Weighted cluster bounds for the periodic Anderson model on the square lattice at n = 4/3

Spin-½ electrons move on an infinite two-dimensional lattice. Each site i also has a second orbital, labelled i′. The bond vectors, in the lattice basis, are (1,0), (0,1). Each site has four bonds.

  H = −Σ_bonds t T_ij + Σ_sites [U₂ d_i′ − v T_ii′],

with T_ij = Σ_σ (c†_iσ c_jσ + h.c.), n_i = n_i↑ + n_i↓ and d_i = n_i↑ n_i↓. Here t = 1, U₂ = 2 and v = 1. There are n = 4/3 electrons per site, and e is the ground-state energy per site. How well do clusters of 2 to 4 sites, and stars, bound e from below?

Bounds are rounded outwards (lower ones down, upper ones up), and levels are rounded down unless marked “about”. Unless stated otherwise, gaps and percentages come from the printed numbers.

Single bonds. Sharing each site's terms equally among its bonds writes H as a sum of two-site operators h.
  2 per cell: h = −T_12 − 0.25(T_11′ + T_22′) + 0.5(d_1′ + d_2′). With N = 0 to 8 electrons the lowest levels are 0, −0.5 − 0.25√5 ≥ −1.0591, −2.1175, −2.1678, −2.1301, −1.7227, −1.2034, 0.25 − 0.25√2 ≥ −0.1036 and 1.
A bond holds N = 8/3 on average, and the cheapest mixture has N = 2 and 3, with weights 1/3 and 2/3, so e ≥ 2 × [1/3 × (−2.1175) + 2/3 × (−2.1678)] ≥ −4.3021.

Stars. Give each site its own terms, with μ = −0.2, and half of each of its bonds. Its neighbours then enter through a single orbital 2, with hopping ½√(Σt²).
  Σt² = 4 × 1², so h = −T_12 − T_11′ + 2 d_1′ + 0.2(n_1 + n_1′), with lowest levels 0, −1.2689, −2.4822, −2.2725, −1.7314, 0.1242 and 2.8 for N = 0 to 6.
So e ≥ −2.4822 − 0.2 × 4/3 ≥ −2.7489.

Upper bounds come from trial states. Uncorrelated sites, filled at random so as to minimize just the on-site terms, have energy about −1.2364. A Hartree–Fock state with no appreciable local spins and about equal densities on all sites gives e ≤ −2.3793. Separate strips holding 4/5 of the bonds, in matrix-product states of bond dimension 50, give e ≤ −2.1447. A gap is the distance from a lower bound to −2.3793, relative to the energy −1.2364 + 2.3793 = 1.1429 gained over the uncorrelated sites.

Anderson's clusters. Averaging a ground state over the lattice's symmetries keeps its energy and gives equivalent terms equal means. So if a cluster operator h has the same total coefficient, for each type of term, as one cell of H − μ Σ (n_i + n_i′), then e − (4/3)μ = ⟨h⟩, which is at least the lowest level λ of h over all sectors of particle number and Sᶻ. Each bound has its own best μ, and a cluster's means refer to a mixture of the lowest states of h with the right density. The table gives the lower bound on e when each total is shared equally, and when the shares are optimized. Sites are named by position, so 10 is the site at (1,0).
row | sites | shape | bonds | largest sector | equal weights | optimized | gap | seconds
(a) | 00 01 10 | path | 2 | 400 | −3.5934 | −3.4015 | 89% | 0.4
(b) | 00 01 10 11 | 4-ring | 4 | 4900 | −2.8984 | −2.8984 | 45% | 2
(c) | 00 01 02 11 | star | 3 | 4900 | −3.1806 | −2.9717 | 52% | 11
No row reaches the star bound.

Number the sites as listed, from 1. Row (a) has bonds 12 13. In its certificate, at μ = −0.19, h is the sum over rows of the coefficient times the average of the operators.
operators | equal share | mean at equal shares (uncertified) | optimized coefficient, rounded
T_ii′, total −1:
  T_11′ | 1/3 | 0.43 | −0.76
  T_22′, T_33′ | 2/3 | 1.16 | −0.24
d_i′, total 2:
  d_1′ | 1/3 | 0.0004 | 1.58
  d_2′, d_3′ | 2/3 | 0.02 | 0.42
n_i, total 0.19:
  n_1 | 1/3 | 0.96 | 0.02
  n_2, n_3 | 2/3 | 1.04 | 0.17
n_i′, total 0.19:
  n_1′ | 1/3 | 0.05 | −0.1
  n_2′, n_3′ | 2/3 | 0.46 | 0.29
The terms that leave no choice add −2(T_12 + T_13)/2.
With 0, 1, 2, … electrons the lowest levels are about 0.00, −1.58, −3.140, −3.149, −3.149, −3.142, −2.99, −2.72, −2.35, −1.95, −1.12, 0.71, 2.76. The proved minimum gives e ≥ −3.1488 − 0.19 × 4/3 ≥ −3.4022. A separate certificate, not shown, has less rounded coefficients, and its own minimum over all particle numbers gives −3.4015. Equal weights let ⟨T_22′⟩ exceed ⟨T_11′⟩ by 0.73, and the optimum brings both to about 0.94.

Reweighting (a) gains 0.1919, or 16% of its gap at equal weights. By the unrounded bounds of separate runs, reweighting only T_ii′ gives 87% of that gain, only n_i with n_i′ gives 48% and only d_i′ gives 9%. Reweighting all but T_ii′ gives 49%, all but n_i with n_i′ gives 89% and all but d_i′ gives 97%.

The gap 1.0222 of (a) splits among the terms of H by the difference of their uncertified means:
term | coefficient per site | mean in the bound | in the best trial state | part of the gap
T_ii′ | −1 | 0.940 | 1.062 | −0.122
T_ij | −2 | 1.241 | 0.691 | 1.100
d_i′ | 2 | 0.010 | 0.032 | 0.044

Result: −2.7489 ≤ e ≤ −2.3793, a gap of 32%. The lower bound comes from the stars, as worked above.